Quantum free energy of scalar vibrations on a three-dimensional net with coordination 4 and 5 at T = 1/2

The infinite net has sites A to E in each cell (r₁,r₂,r₃). The bonds are A–B, A–B(0,1,0), A–C(−1,0,0), A–D(0,0,−1), A–E(−1,0,−1), B–C, B–D, B–E(0,0,−1), C–D(1,0,0), C–E, C–E(0,−1,0), D–E and their translates, where a bare letter means cell 0. Each site has one displacement u, with mass 1 on A, B, C, E and 2 on D. Bonds have energy ½κ(u − u′)², with κ = 1 on every bond. With ħ and Boltzmann's constant 1, bound W, the excess of the quantum over the classical free energy per mode.

Bounds are rounded outwards (lower ones down, upper ones up), and the gaps between them come from the printed numbers.

W is the mean of g = T ln(sinh y/y), y = √x, over the eigenvalues x = ω² of D, the matrix of force constants with each row divided by the mass of its site. As a sum of T ln(1 + x/ν²) over Matsubara frequencies ν, g(x) has derivatives of alternating sign. The absolute entries of D map the site weights (2, 2, 2, 1, 2) to (19, 19, 19, 6, 19), at most 19/2 times as much, so x ≤ 19/2.

Each of the four sites A, B, C and E has one spring to mass 2 and four springs to mass 1, so Dᵢᵢ = 5 and (D²)ᵢᵢ = 5² + 1/2 + 4×1 = 59/2.
Site D has four springs to mass 1, so Dᵢᵢ = 2 and (D²)ᵢᵢ = 2² + 4×1/2 = 6.

For k = 0, 1, …, the moments mₖ = ⟨xᵏ⟩ begin 1, 22/5, 124/5, 158, 5404/5, 38722/5, 286702/5, 2175496/5. The means of (19/2 − x)xᵏ begin 51/10, 17, 388/5, 2101/5, 12616/5, 81157/5.

A Gauss, Radau or Lobatto rule replaces the spectrum by a few weighted nodes with the same moments up to order K, fixing none, one or both ends of x's range as nodes. The others are the roots of a polynomial that is orthogonal under the weight which vanishes at those ends. The rule integrates a Hermite interpolant of g, whose remainder has one sign, so rules with a node at 0 give lower bounds and the others upper bounds.
K = 1: Lobatto gives (51/95) g(0) + (44/95) g(19/2), so W ≥ 0.292.
   Gauss gives g(22/5), so W ≤ 0.325.
K = 2: Radau gives (34/155) g(0) + (121/155) g(62/11), so W ≥ 0.3152.
   Radau gives (153/185) g(10/3) + (32/185) g(19/2) ≈ 0.20854 + 0.10909, so W ≤ 0.3177.
K = 3: Lobatto gives 0.1448 g(0) + 0.75461 g(388/85) + 0.10057 g(19/2) ≈ 0 + 0.252853 + 0.063425, so W ≥ 0.31627.
   Gauss, from the roots of 68x² − 611x + 1002, gives 0.519845 g(2.15843) + 0.4801546 g(6.826867) ≈ 0.0875714 + 0.2289992, so W ≤ 0.31658.
K = 4: Radau, from the roots of 167x² − 1744x + 3833, gives (301/3833) g(0) + 0.5598 g(3.145) + 0.361655 g(7.29823) ≈ 0 + 0.133826 + 0.182644, so W ≥ 0.316470.
   Radau, from the roots of 5338x² − 41191x + 56082, gives 0.41238 g(1.7654) + 0.5383155 g(5.951160) + 0.049303 g(19/2) ≈ 0.057452 + 0.227957 + 0.031093, so W ≤ 0.316502.
K = 5: Lobatto, from the roots of 9347x² − 85724x + 160269, gives 0.056084 g(0) + 0.47707 g(2.6155) + 0.435699 g(6.55581) + 0.031144 g(19/2) ≈ 0 + 0.096177 + 0.200665 + 0.019641, so W ≥ 0.316483.
   Gauss, from the roots of 1505x³ − 20472x² + 77269x − 70068, gives 0.284394 g(1.3291) + 0.4716975 g(4.514636) + 0.24390882 g(7.7589163) ≈ 0.0302107 + 0.1565055 + 0.1297718, so W ≤ 0.316488.

Gaps are relative to the last row's midpoint, W ≈ 0.316.
K | W ≥ | W ≤ | gap/W
6 | 0.31648636 | 0.31648690 | 0.00017%
7 | 0.316486613 | 0.316486692 | 2.5×10⁻⁵%
These rules and 16 exact moments took 0.2 s. The Wigner–Kirkwood series begins 11/30 − 31/450 + 79/2835 − 193/13500 ≈ 0.3113. At K = 6, knowing only x ≤ 19 gives W ≤ 0.31648728, and having no ceiling W ≤ 0.31648800, which multiply the gap by 1.7 and 3.0.

Doubling the mass of every C changes the moments to 1, 39/10, 403/20, 1197/10, 61383/80, …, and K = 7 then gives 0.283491895 ≤ W′ ≤ 0.283491952. The reduced isotopic partition-function ratio r per C has ln r = 5(W − W′)/T, so 0.3299466 ≤ ln r ≤ 0.3299480, where Bigeleisen and Mayer's first-order formula gives 0.417.